Effective mass along ∇x from the ground state's density, in a hexagonal lattice with space group P3̄1c

In the infinite continuum, H = −∇² + (∇²√ρ)/√ρ has ground state √ρ, where

ρ = 1 + 0.4 C₁ − 0.1 C₂
C₁ = [sin x − sin y − sin(x − y)] sin z
C₂ = cos(2x − y − 2z) + cos(x − 2y + 2z) + cos(x + y + 2z)

The coordinates are the phases of the reciprocal basis vectors, in which ∇² = ∂x² + ∂x∂y + ∂y² + 0.25∂z². For small k along ∇x the lowest band is φ|k|². Bound φ = m/m*, which is also a mean-field condensate's superfluid fraction at this density.

Bounds are rounded outwards (lower ones down, upper ones up). Percentages come from the printed numbers.

For periodic u, the state √ρ exp(iκ(x + u)) has energy κ²J, where J = ⟨ρ|∇(x + u)|²⟩ is a mean over the cell. The best u is exact to order κ², so φ = min J. Subdividing the cell proves 0.24 ≤ ρ ≤ 2.34, so φ ≥ 0.24. By Cauchy–Schwarz, any conserved current also gives a lower bound. A uniform one gives φ ≥ 1/⟨1/ρ⟩ ≥ 0.83. At fixed x, ρ averages to 1, so no u(x) improves on φ ≤ 1.

Any u has a residual r = ∇·ρ∇(x + u), and correcting it would lower J by exactly ⟨r (−∇·ρ∇)⁻¹ r⟩. Replacing ρ there by its extremes puts the minimum between J − R/0.24 and J − R/2.34, where R = ⟨r (−∇²)⁻¹ r⟩. These 35 waves are needed, with −∇²f = tf:

wave | t | mean square
f₁ = cos x sin z | 1.25 | 1/4
f₂ = sin(y − z) − sin(x − y + z) | 1.25 | 1
f₃ = sin(y + z) − sin(x − y − z) | 1.25 | 1
f₄ = sin(2x − y − 2z) + sin(x + y + 2z) | 4 | 1
f₅ = sin x | 1 | 1/2
f₆ = sin y + sin(x − y) | 1 | 1
f₇ = sin x cos 2z | 2 | 1/4
f₈ = sin(y − 2z) + sin(x − y + 2z) | 2 | 1
f₉ = sin(y + 2z) + sin(x − y − 2z) | 2 | 1
f₁₀ = sin(2x − y) + sin(x + y) | 3 | 1
f₁₁ = cos x sin 3z | 3.25 | 1/4
f₁₂ = sin(y − 3z) − sin(x − y + 3z) | 3.25 | 1
f₁₃ = sin(y + 3z) − sin(x − y − 3z) | 3.25 | 1
f₁₄ = sin 2x | 4 | 1/2
f₁₅ = sin(2x − y + 2z) + sin(x + y − 2z) | 4 | 1
f₁₆ = sin 2y + sin(2x − 2y) | 4 | 1
f₁₇ = cos 2x sin z | 4.25 | 1/4
f₁₈ = sin(2y − z) − sin(2x − 2y + z) | 4.25 | 1
f₁₉ = sin(2y + z) − sin(2x − 2y − z) | 4.25 | 1
f₂₀ = sin 2x cos 2z | 5 | 1/4
f₂₁ = sin(2y − 2z) + sin(2x − 2y + 2z) | 5 | 1
f₂₂ = sin(2y + 2z) + sin(2x − 2y − 2z) | 5 | 1
f₂₃ = cos 2x sin 3z | 6.25 | 1/4
f₂₄ = sin(2y − 3z) − sin(2x − 2y + 3z) | 6.25 | 1
f₂₅ = sin(2y + 3z) − sin(2x − 2y − 3z) | 6.25 | 1
f₂₆ = sin(2x − y + 4z) + sin(x + y − 4z) | 7 | 1
f₂₇ = sin(3x − y − z) − sin(2x + y + z) | 7.25 | 1
f₂₈ = sin(3x − 2y − z) − sin(x + 2y + z) | 7.25 | 1
f₂₉ = sin(2x − 3y + z) + sin(x − 3y + z) | 7.25 | 1
f₃₀ = sin 3x | 9 | 1/2
f₃₁ = sin 3y + sin(3x − 3y) | 9 | 1
f₃₂ = sin(3x − y − 3z) − sin(2x + y + 3z) | 9.25 | 1
f₃₃ = sin(3x − 2y − 3z) − sin(x + 2y + 3z) | 9.25 | 1
f₃₄ = sin(2x − 3y + 3z) + sin(x − 3y + 3z) | 9.25 | 1
f₃₅ = sin(4x − 2y − 4z) + sin(2x + 2y + 4z) | 16 | 1

∇x·∇C₁ = f₁ + 0.25 f₂ − 0.25 f₃ and ∇x·∇C₂ = −1.5 f₄. So u = 0 has r = 0.4 f₁ + 0.1 f₂ − 0.1 f₃ + 0.15 f₄ and R = 0.4²×(1/4)/1.25 + 0.1²×1/1.25 + 0.1²×1/1.25 + 0.15²×1/4 ≈ 0.05363, giving 0.776 ≤ φ ≤ 0.978, which gains nothing from below. Next vary u in f₁, f₂, f₃ and f₄.

−∇·(C₁∇f₁) = (1/4) f₄ + (1/8) f₆ − (1/8) f₈ − (1/8) f₉ − (3/8) f₁₀ + (1/2) f₁₄ + (1/4) f₁₅ − (5/8) f₂₀
−∇·(C₂∇f₁) = (3/16) f₃ + (1/16) f₁₃ + (3/16) f₁₈ − (7/16) f₂₄ + (9/16) f₂₇ − (13/16) f₃₂
−∇·(C₁∇f₂) = (1/4) f₅ − (1/8) f₆ − (1/2) f₇ + (1/4) f₈ − (3/8) f₁₀ + (1/2) f₁₅ + (1/2) f₁₆ − (5/8) f₂₁
−∇·(C₂∇f₂) = (3/8) f₂ − (1/4) f₁₁ + (3/8) f₁₉ − (7/4) f₂₃ − (9/8) f₂₈ − (13/8) f₃₄
−∇·(C₁∇f₃) = −(1/2) f₄ − (1/4) f₅ + (1/8) f₆ + (1/2) f₇ − (1/4) f₉ + (3/8) f₁₀ − (1/2) f₁₆ + (5/8) f₂₂
−∇·(C₂∇f₃) = (3/4) f₁ − (1/8) f₁₂ − (3/4) f₁₇ + (7/8) f₂₅ − (9/8) f₂₉ − (13/8) f₃₃
−∇·(C₁∇f₄) = f₁ − (1/2) f₃ − (3/2) f₁₁ + (3/4) f₁₃ − (7/4) f₁₇ + (7/8) f₁₉ + (9/4) f₂₃ − (9/8) f₂₅ − (5/4) f₂₇ + (5/4) f₂₈ + (3/2) f₃₂ − (3/2) f₃₃
−∇·(C₂∇f₄) = (7/4) f₂₆ + (9/2) f₃₀ + (9/4) f₃₁ + 4 f₃₅

With coefficients c₁, c₂, c₃ and c₄, J = 1 − 0.2 c₁ − 0.2 c₂ + 0.2 c₃ − 0.3 c₄ + 0.3125 c₁² − 0.0375 c₁c₃ + 0.2 c₁c₄ + 1.2125 c₂² + 1.25 c₃² − 0.4 c₃c₄ + 4 c₄². Near its minimum, u = 0.31 f₁ + 0.08 f₂ − 0.07 f₃ + 0.03 f₄ has J ≈ 0.9500 and
r = −0.00475 f₁ + 0.003 f₂ − 0.0006875 f₃ − 0.015 f₄ − 0.015 f₅ − 0.008 f₆ + 0.03 f₇ + 0.0075 f₈ + 0.0085 f₉ + 0.069 f₁₀ + 0.016 f₁₁ + 0.000875 f₁₂ − 0.0070625 f₁₃ − 0.062 f₁₄ − 0.047 f₁₅ − 0.03 f₁₆ + 0.02625 f₁₇ + 0.0058125 f₁₈ − 0.0075 f₁₉ + 0.0775 f₂₀ + 0.02 f₂₁ + 0.0175 f₂₂ − 0.041 f₂₃ − 0.0135625 f₂₄ + 0.007375 f₂₅ + 0.00525 f₂₆ + 0.0324375 f₂₇ − 0.024 f₂₈ + 0.007875 f₂₉ + 0.0135 f₃₀ + 0.00675 f₃₁ − 0.0431875 f₃₂ + 0.029375 f₃₃ − 0.013 f₃₄ + 0.012 f₃₅.
Then R ≈ 0.00448 (its largest parts being 35% from f₁₀, 12% from f₁₅ and 11% from f₁₄), so 0.931 ≤ φ ≤ 0.949. The best u has the symmetry of ∇x·∇ρ, and all such waves up to a cutoff give:

symmetrized waves in u | J ≤ | φ ≥ | φ ≤ | width/(1 − φ) | time
22 with t ≤ 4 | 0.9466 | 0.9417 | 0.9461 | 8.0% | 0.9 ms
53 with t ≤ 7.25 | 0.9458 | 0.9440 | 0.9456 | 2.9% | 1 ms
129 with t ≤ 13.25 | 0.94527 | 0.94508 | 0.94525 | 0.31% | 2 ms
286 with t ≤ 23.25 | 0.945213 | 0.945200 | 0.945212 | 0.022% | 4 ms

So 1.057963 ≤ m*/m ≤ 1.057978. Second order in ρ − 1 gives 1 − 0.05363, which is provably too high, by about 2.1% of 1 − φ. Along ∇z, φ lies in [0.9733, 0.9734], so that direction is lighter.

Changing the modulation gives:

ρ | second order | certified φ
1 + 0.2 C₁ − 0.05 C₂ | 0.9866 | [0.9868, 0.9869]
1 − 0.2 C₁ + 0.05 C₂ | 0.9866 | [0.9855, 0.9856]
1 − 0.1 C₂ | 0.9944 | [0.9943, 0.9944]